Ising dimerized zigzag chain, with J₁, J₂, J₃, J₄, J₅ and h

Each cell of an infinite dimerized zigzag chain has spins a and b, each ±1. A prime marks a spin of the previous cell. The energy is the sum over cells of w = J₁ab + J₂ab′ + J₃(aa′ + bb′) + J₄ba′ + J₅(abb′ + aa′b′) − h(a + b). Bound the least energy per cell, E₀, over all sequences, for (J₁, J₂, J₃, J₄, J₅, h) = (4, 7, 1, −5, −1, 4), (3, 2, 1, −2, −2, 3) and (1, 4, 1, 3, 1, 1).

Write a cell (a, b) as U = ++, X = +−, Y = −+ or D = −−. A sequence is a walk v → v′ on 4 states, the last cell, and w(x) is the cost of appending x. For any function u, u(v′) − u(v) telescopes, so E₀ ≥ min [w + u(v′) − u(v)] over all steps. Any cycle's mean cost is an upper bound, and the best u reaches the minimum mean cycle.

For (4, 7, 1, −5, −1, 4), no step is cheaper than appending X to D, so E₀ ≥ −4 − 7 − 5 − 2 = −18. Howard's policy iteration chooses one step p from each state, at first the cheapest. It keeps the best cycle, reroutes the states that miss it, and solves u(v) = w − (cycle mean) + u(v′) along p. The next round takes the steps of least w + u(v′). The table gives each round's p, after rerouting, and its u.

v | w(U) | w(X) | w(Y) | w(D) | p₁ | u₁ | p₂ | u₂ | p₃ | u₃ | p₄ | u₄
U | −2 | 8 | −14 | 8 | Y | −10 | D | 0 | Y | −8 | Y | 0
X | −14 | −4 | −6 | 24 | U | −20 | U | −6 | Y | 0 | U | −2
Y | 8 | −2 | −4 | −2 | Y | 0 | D | −10 | D | −8/3 | D | 2
D | −8 | −18 | 8 | 18 | X | −34 | X | −16 | X | −28/3 | X | −8

Gaps are relative to the full range of the energy per cell, from the minimum to the maximum mean cycle, 30.
Round 1: repeating (Y) gives E₀ ≤ −4. The worst step, Y → D, gives E₀ ≥ −2 − 34 = −36, a gap of 107%.
Round 2: repeating (DXU) gives E₀ ≤ −8. The worst step, U → Y, gives E₀ ≥ −14 − 10 = −24, a gap of 53%.
Round 3: repeating (YDX) gives E₀ ≤ −26/3. The worst step, X → U, gives E₀ ≥ −14 − 8 = −22, a gap of 44%.
Round 4: repeating (YDXU) gives E₀ ≤ −12. Take u = u₄. Then no excess Δ = w + u(v′) − u(v) + 12 is negative:

v | u | Δ(U) | Δ(X) | Δ(Y) | Δ(D)
U | 0 | 10 | 18 | 0 | 12
X | −2 | 0 | 8 | 10 | 30
Y | 2 | 18 | 6 | 8 | 0
D | −8 | 12 | 0 | 30 | 30

Δ vanishes along X → U → Y → D → X, which repeats (UYDX), so E₀ = J₄ − J₂ = −12. No other cycle ties. A cheapest fault, …(UYDX) UYX (UYDX)…, pays 6 on Y → X. Now vary J₃ alone. As E₀ is concave, certificates at the crossings and limits (not shown) prove the whole table.

a ground state | E₀ | range
(X) | 2J₃ − 6 | J₃ ≤ −3
(UYDX) | −12 | −3 ≤ J₃ ≤ 4
(UYX) | (−28 − 2J₃)/3 | 4 ≤ J₃ ≤ 11/2
(XY) | −2 − 2J₃ | J₃ ≥ 11/2

For (3, 2, 1, −2, −2, 3), no step is cheaper than appending X to D, so E₀ ≥ −3 − 2 − 2 − 4 = −11.

v | w(U) | w(X) | w(Y) | w(D) | p₁ | u₁ | p₂ | u₂ | p₃ | u₃ | p₄ | u₄
U | −5 | 1 | −3 | 7 | U | 0 | U | 0 | U | 0 | Y | 6
X | −3 | −1 | −9 | 13 | U | 2 | U | 2 | U | 2 | Y | 0
Y | 1 | −1 | −1 | 1 | X | 6 | X | 6 | D | 2 | D | 8/3
D | −5 | −11 | 1 | 15 | U | 0 | X | −4 | X | −4 | X | −14/3

Gaps are relative to the full range, 64/3.
Round 1: repeating (U) gives E₀ ≤ −5. The worst step, D → X, gives E₀ ≥ −11 + 2 = −9, a gap of 19%.
Round 2: repeating (U) gives E₀ ≤ −5. The worst step, Y → D, gives E₀ ≥ 1 − 4 − 6 = −9, a gap of 19%.
Round 3: repeating (U) gives E₀ ≤ −5. The worst step, X → Y, gives E₀ ≥ −9 + 2 − 2 = −9, a gap of 19%.
Round 4: repeating (YDX) gives E₀ ≤ −19/3. Take u = u₄. Then no excess Δ = w + u(v′) − u(v) + 19/3 is negative:

v | u | Δ(U) | Δ(X) | Δ(Y) | Δ(D)
U | 6 | 4/3 | 4/3 | 0 | 8/3
X | 0 | 28/3 | 16/3 | 0 | 44/3
Y | 8/3 | 32/3 | 8/3 | 16/3 | 0
D | −14/3 | 12 | 0 | 44/3 | 64/3

Δ vanishes along D → X → Y → D, which repeats (XYD), so E₀ = (3J₄ + 6J₅ + 2h − J₁ − J₂ − 2J₃)/3 = −19/3. No other cycle ties. A cheapest fault, …(XYD) XYXYD (XYD)…, pays 8/3 on Y → X. Now vary J₅ alone.

a ground state | E₀ | range
(XYD) | (6J₅ − 7)/3 | J₅ ≤ −4/3
(XY) | −5 | −4/3 ≤ J₅ ≤ −2/3
(UYX) | (−19 − 6J₅)/3 | J₅ ≥ −2/3

For (1, 4, 1, 3, 1, 1), no step is cheaper than appending U to D, so E₀ ≥ 1 − 4 − 2 − 3 − 2 = −10.

v | w(U) | w(X) | w(Y) | w(D) | p₁ | u₁
U | 10 | 0 | −4 | −6 | D | 0
X | −4 | −6 | 6 | 4 | U | 4
Y | 0 | 2 | −6 | 4 | U | 8
D | −10 | 0 | 0 | 10 | U | −2

Round 1: repeating (DU) gives E₀ ≤ −8. Take u = u₁. Then no excess Δ = w + u(v′) − u(v) + 8 is negative:

v | u | Δ(U) | Δ(X) | Δ(Y) | Δ(D)
U | 0 | 18 | 12 | 12 | 0
X | 4 | 0 | 2 | 18 | 6
Y | 8 | 0 | 6 | 2 | 2
D | −2 | 0 | 14 | 18 | 18

Δ vanishes along D → U → D, which repeats (UD), so E₀ = J₁ − J₂ − 2J₃ − J₄ = −8. No other cycle ties. A cheapest fault, …(UD) UXUD (UD)…, pays 12 on U → X. Now vary h ≥ 0 alone.

a ground state | E₀ | range
(UD) | −8 | 0 ≤ h ≤ 7
(UX) | −1 − h | 7 ≤ h ≤ 13
(U) | 12 − 2h | h ≥ 13